Quantum Max Cut on a tree with 11 vertices

On 11 qubits, hᵢⱼ = (1 − SWAPᵢⱼ)/2 projects on a singlet. Bound the top eigenvalue λ of Σ hᵢⱼ over the 10 edges 1–2, 2–3, 2–4, 2–10, 5–6, 6–7, 6–11, 7–8, 9–10, 10–11.

Bounds are rounded outwards (lower ones down, upper ones up). Percentages come from the printed bounds, and the share of λ that the matching achieves is rounded down.

Any state's score bounds λ from below. A maximum cut, {1,3,4,6,8,10} | {2,5,7,9,11}, takes every edge, and scores 10/2 as a product state. Singlets on the matching 2–4, 6–11, 7–8, 9–10 leave 1/4 on the other edges, and score 4 + 6/4 = 5.5.

From above, a star of d edges has Σh ≤ (d+1)/2, so the positive parts of 2⟨h⟩ − 1 form a fractional matching. Its dual, yᵢ + yⱼ ≥ 1 with y = 1 on {2,6,7,10} (0 elsewhere), gives λ ≤ (10 + 4)/2 = 7.

Squares of Hermitian operators are nonnegative, and expand by h² = h and {hᵢⱼ, hᵢₖ} = (hᵢⱼ + hᵢₖ − hⱼₖ)/2.
  (9 − 4(h₁,₂ + h₂,₃ + h₂,₄) − 2h₂,₁₀)² = 81 − 36(h₁,₂ + h₂,₃ + h₂,₄) − 20h₂,₁₀ − 8(h₁,₃ + h₁,₄ + h₃,₄) − 4(h₁,₁₀ + h₃,₁₀ + h₄,₁₀), weight 5
  (5 − 3(h₅,₆ + h₆,₁₁) − h₆,₇)² = 25 − 15(h₅,₆ + h₆,₁₁) − 6h₆,₇ − 1.5(h₅,₇ + h₇,₁₁) − 4.5h₅,₁₁, weight 12
  (5 − 2h₆,₇ − 4h₇,₈)² = 25 − 12h₆,₇ − 20h₇,₈ − 4h₆,₈, weight 9
  (2 − (h₂,₁₀ + h₉,₁₀ + h₁₀,₁₁))² = 4 − 2(h₂,₁₀ + h₉,₁₀ + h₁₀,₁₁) − 0.5(h₂,₉ + h₂,₁₁ + h₉,₁₁), weight 7
  (5 − h₂,₁₀ − 3(h₉,₁₀ + h₁₀,₁₁))² = 25 − 6h₂,₁₀ − 15(h₉,₁₀ + h₁₀,₁₁) − 1.5(h₂,₉ + h₂,₁₁) − 4.5h₉,₁₁, weight 11
The weighted sum is ≥ 0, with constant 5×81 + 12×25 + 9×25 + 7×4 + 11×25 = 1233. Dropping non-edges, each coefficient of −h should reach 180:
  1–2, 2–3, 2–4: 5×36 = 180
  2–10: 5×20 + 7×2 + 11×6 = 180
  5–6: 12×15 = 180
  6–7: 12×6 + 9×12 = 180
  6–11: 12×15 = 180
  7–8: 9×20 = 180
  9–10: 7×2 + 11×15 = 179, short by 1
  10–11: 7×2 + 11×15 = 179, short by 1
Since h ≤ 1, λ ≤ (1233 + 2)/180 < 6.8612.

Diagonalization certifies 6.68721 ≤ λ ≤ 6.68722. Measured from the lower end, the stars are 4.7% off and these squares 2.6%. At level k of a hierarchy, a semidefinite program finds the best sum of squares of degree-k polynomials in Paulis or swaps:
  Pauli level 1 (37 moments): λ ≤ 10.0001, 50% off
  swap level 1 (479 moments, 0.2 s): λ ≤ 6.7089, 0.32% off
  Pauli level 2 (479 moments, 0.4 s): λ ≤ 6.6940, 0.10% off
  swap level 1 plus products of two edges (785 moments, 0.5 s): λ ≤ 6.68737, 0.0024% off

Uncertified ⟨h⟩ at swap level 1 (in brackets, the top eigenstate), for one edge of each symmetry class: 0.65 (0.65) on 1–2, 0.49 (0.48) on 2–10, 0.79 (0.81) on 5–6, 0.49 (0.48) on 6–7, 0.62 (0.60) on 6–11, 0.93 (0.94) on 7–8, 0.78 (0.78) on 9–10, 0.65 (0.64) on 10–11. The relaxation puts 4.005 on the 10 pairs within {5,6,7,8,11}, where a total spin ≥ 1/2 allows (5 − 1)(5 + 3)/8 = 4. That constraint alone gives 6.7086, closing 1% of the gap.

Total spin 11/2 scores 0. For each lower total spin S, the top eigenvalue, and its bound from swap level 1 with ⟨hS²⟩ = S(S+1)⟨h⟩ imposed:
  S = 9/2, irrep [10,1], dimension 11 − 1 = 10: 2.646; bound 2.646
  S = 7/2, irrep [9,2], dimension 55 − 11 = 44: 4.758; bound 4.804
  S = 5/2, irrep [8,3], dimension 165 − 55 = 110: 5.871; bound 6.065
  S = 3/2, irrep [7,4], dimension 330 − 165 = 165: 6.585; bound 6.630
  S = 1/2, irrep [6,5], dimension 462 − 330 = 132: 6.687; bound 6.709
Only S = 1/2 has a bound reaching λ.

By the printed squares alone, the matching achieves 5.5/6.8612 ≥ 80.1% of λ.